Frustrating spins 1/2 on a 12-site fragment of the face-centred cubic lattice

All 12 sites have spin s = 1/2. H = Σ J Sᵢ·Sⱼ over 24 bonds:
J = 1 on 6–9, 6–10, 8–9, 8–10, 8–12, 9–11, 10–11, 11–12
J = −1 on 1–2, 1–3, 1–5, 1–6, 2–4, 3–4, 4–7, 5–8, 7–11, 9–12, 10–12
J = x on 2–6, 3–6, 4–6, 6–8, 6–11
As x rises from 0, bound the first point x* at which the ground state's total spin changes.

Bounds are rounded outwards (lower ones down, upper ones up), and the intercepts and slopes of the states' lines are rounded up. Percentages come from the printed bounds.

Write H = A + xB. For x ≤ 0, Lieb–Mattis applies to the sublattices {1…8,11} and {9,10,12}, of spins 9×1/2 = 9/2 and 3×1/2 = 3/2, so S = 3. Let E be the lowest energy with S = 3, and F that of the other 6 sectors. Certified diagonalization (<0.1 s) gives, at x = 0:
S | multiplets | energy ≥ | slope ⟨B⟩ ≤
0 | 132 | −4.580 | 0.242
1 | 297 | −4.902 | 0.295
2 | 275 | −5.310 | 0.698
3 | 154 | −5.754 | 0.978
4 | 54 | −4.931 | 1.009
5 | 11 | −3.308 | 1.133
6 | 1 | −0.751 | 1.251

Split B into solvable pieces, with S(…) summing spins:
  S₆·S(2,3,4,8,11) ≥ −(1/2)×(5/2 + 1) = −1.75
So B ≥ −1.75. By Weyl, F ≥ −5.31 − 1.75x while E's state at x = 0 gives E ≤ −5.753 + 0.978x, so x* ≥ 0.443/2.728 ≥ 0.162.

E and F are concave, so they lie above their chords and below their states' lines ⟨A⟩ + x⟨B⟩. The spin holds while one of E's lines is under F's chords, and has changed once one of F's lines is under E's chords. A coarse scan first finds the spin changed at x = 1, so start there.
x = 1: E ≥ −5.768 with line −4.557 − 1.209x, and F ≥ −5.873 (S = 2) with line −4.398 − 1.473x.
  −5.753 + 0.978x minus F's chord is −0.443 at 0 and 1.098 at 1, so x* ≥ 1×0.443/1.541 ≥ 0.28.
  −4.398 − 1.473x minus E's chord is 1.356 at 0 and −0.103 at 1, so x* ≤ 1×1.356/1.459 ≤ 0.93.
x = 0.5: E ≥ −5.419 with line −5.462 + 0.09x, and F ≥ −5.26 (S = 2) with line −4.886 − 0.746x.
  [0, 0.5] is safe: at worst, where two of E's lines meet at 0.291/0.888, −5.432 < −5.278.
  −5.462 + 0.09x minus F's chord is −0.157 at 0.5 and 0.501 at 1, so x* ≥ 0.5 + 0.5×0.157/0.658 ≥ 0.61.
  −4.398 − 1.473x minus E's chord is 0.2845 at 0.5 and −0.103 at 1, so x* ≤ 0.5 + 0.5×0.2845/0.3875 ≤ 0.87.
x = 0.7: E ≥ −5.476 with line −5.029 − 0.636x, and F ≥ −5.463 (S = 2) with line −4.613 − 1.212x.
  [0.5, 0.7] is safe: at worst, at 0.7, −5.474 < −5.463.
  −5.029 − 0.636x minus F's chord is −0.0112 at 0.7 and 0.208 at 1, so x* ≥ 0.7 + 0.3×0.0112/0.2192 ≥ 0.715.
  −4.613 − 1.212x minus E's chord is 0.0146 at 0.7 and −0.057 at 1, so x* ≤ 0.7 + 0.3×0.0146/0.0716 ≤ 0.762.
x = 0.78: E ≥ −5.536 with line −4.869 − 0.853x, and F ≥ −5.564 (S = 2) with line −4.539 − 1.312x.
  −5.029 − 0.636x minus F's chord is −0.0112 at 0.7 and 0.03892 at 0.78, so x* ≥ 0.7 + 0.08×0.0112/0.05012 ≥ 0.717.
  −4.613 − 1.212x minus E's chord is 0.0146 at 0.7 and −0.02236 at 0.78, so x* ≤ 0.7 + 0.08×0.0146/0.03696 ≤ 0.732.
x = 0.725: E ≥ −5.4919 with line −4.9767 − 0.7105x, and F ≥ −5.4929 (S = 2) with line −4.5886 − 1.2471x.
  −4.9767 − 0.7105x minus F's chord is −0.01105 at 0.7 and 0.0010875 at 0.725, so x* ≥ 0.7 + 0.025×0.01105/0.0121375 ≥ 0.7227.
  −4.5886 − 1.2471x minus E's chord is 0.01443 at 0.7 and −0.0008475 at 0.725, so x* ≤ 0.7 + 0.025×0.01443/0.0152775 ≤ 0.7237.

So 0.7227 ≤ x* ≤ 0.7237. The width is 0.14% of the lower end, and Weyl's bound reached 22% of that end. To first order in x, S = 1 would cross at (−4.902 + 5.754)/(0.978 − 0.295) ≈ 1.25. Classical spins start to cant near 0.329. Further diagonalization finds a ground state with S = 2 at x = 0.726, 1, 1.5, 2, 3, 5 and 10.